A trapped electron with 18 nuclei, in a field

An electron spin 1/2 has H = 200 Sᶻ + Σ A S·I (model values, MHz) with 6 × ²³Na (I = 3/2, A = 20) and 12 × ³⁵Cl (I = 3/2, A = 2). Bound the lowest energy E at M = Sᶻ + Σ Iᶻ = −23/2, 1/2 and 39/2.

Bounds are rounded outwards (lower ones down, upper ones up), and the pieces' minima and the coefficients in Hψ/ψ are rounded down. Gains and percentages come from the printed bounds.

A star of bonds has no sign problem, so by Perron–Frobenius each group's total spin K is maximal in the lowest state, K = (9, 18). Give each a piece A S·K + βSᶻ − μm, with m = Sᶻ + Kᶻ. These sum to H − μM if Σβ = 200 + μ, and then E ≥ μM + the sum of their minima. Their lower Breit–Rabi levels are −A/4 − μm − ½√(A²(K+½)² + 2Aβm + β²), or AK/2 ± β/2 − μm in the stretched states m = ±(K+½). With μ = 0, β = (184, 16) gives E ≥ −187.014 − 26.697 = −213.711 at every M.

Barta's bound is E ≥ min Hψ/ψ for any ψ > 0, with the off-diagonal elements made negative. View a group as 2K qubits with n up, and take ψ = Π zⁿ. To the diagonal energy, flip-flops add −Σ|A|z(2K − n)/2 with the electron up, and −Σ|A|n/(2z) with it down.

M = −23/2. The basis state Sᶻ = −1/2, Kᶻ = (7, −18) gives E ≤ −(200 + 20×7 − 2×18)/2 = −152. With μ = −5 the minima are:
  A = 20, β = 155, at m = 11/2: −5 + 27.5 − ½√(190² + 34100 + 155²) ≥ −130.981
  A = 2, β = 40, at m = −37/2 (stretched): 18 − 20 − 92.5 ≥ −94.500
So E ≥ −130.981 − 94.500 + 57.5 = −167.981. With z = (1.5, 0.063), Hψ/ψ is at least:
  electron up, Σn = 15: −280.268 + 25n₁ + 1.063n₂, least at (0, 15): −264.323
  electron down, Σn = 16: 8 − 16.667n₁ − 16.874n₂, least at (0, 16): −261.984
So E ≥ −264.323 by Barta. Diagonalizing 33 states certifies [−167.9035, −167.9034], with ⟨Kᶻ⟩ ≈ (6.85, −17.90).

M = 1/2. The basis state Sᶻ = −1/2, Kᶻ = (9, −8) gives E ≤ −(200 + 20×9 − 2×8)/2 = −182. With μ = −1.1 the minima are:
  A = 20, β = 83.9, at m = 17/2: −5 + 9.35 − ½√(190² + 28526 + 83.9²) ≥ −129.502
  A = 2, β = 115, at m = −15/2: −0.5 − 8.25 − ½√(37² − 3450 + 115²) ≥ −61.533
So E ≥ −129.502 − 61.533 − 0.55 = −191.585. With z = (1.66, 1.75), Hψ/ψ is at least:
  electron up, Σn = 27: −369.8 + 26.6n₁ + 2.75n₂, least at (0, 27): −295.55
  electron down, Σn = 28: 8 − 16.025n₁ − 1.572n₂, least at (18, 10): −296.17
So E ≥ −296.17 by Barta. Diagonalizing 38 states certifies [−188.651, −188.650], with ⟨Kᶻ⟩ ≈ (8.76, −7.78).

M = 39/2. The basis state Sᶻ = −1/2, Kᶻ = (9, 11) gives E ≤ −(200 + 20×9 + 2×11)/2 = −201. With μ = −0.76 the minima are:
  A = 20, β = 118, at m = 17/2: −5 + 6.46 − ½√(190² + 40120 + 118²) ≥ −148.660
  A = 2, β = 81.24, at m = 21/2: −0.5 + 7.98 − ½√(37² + 3412.08 + 81.24²) ≥ −45.861
So E ≥ −148.660 − 45.861 − 14.82 = −209.341. With z = (4.6, 55), Hψ/ψ is at least:
  electron up, Σn = 46: −2816 + 56n₁ + 56n₂, least at (18, 28): −240
  electron down, Σn = 47: 8 − 12.174n₁ − 1.019n₂, least at (18, 29): −240.683
So E ≥ −240.683 by Barta. Diagonalizing 17 states certifies [−206.587, −206.586], with ⟨Kᶻ⟩ ≈ (8.89, 11.10).

Each bound's distance from the upper end of E's enclosure, relative to that end's gain below the basis state. The last two bounds optimize a log ψ that is quadratic in the n's:
M | gain | pieces | Barta | quadratic, lower | quadratic, upper
−23/2 | 15.9034 | 0.49% | 606% | −168.56 (4.1%) | −167.9029 (<0.01%)
1/2 | 6.65 | 44% | 1617% | −195.83 (108%) | −188.563 (1.3%)
39/2 | 5.586 | 49% | 610% | −210.15 (64%) | −206.562 (0.43%)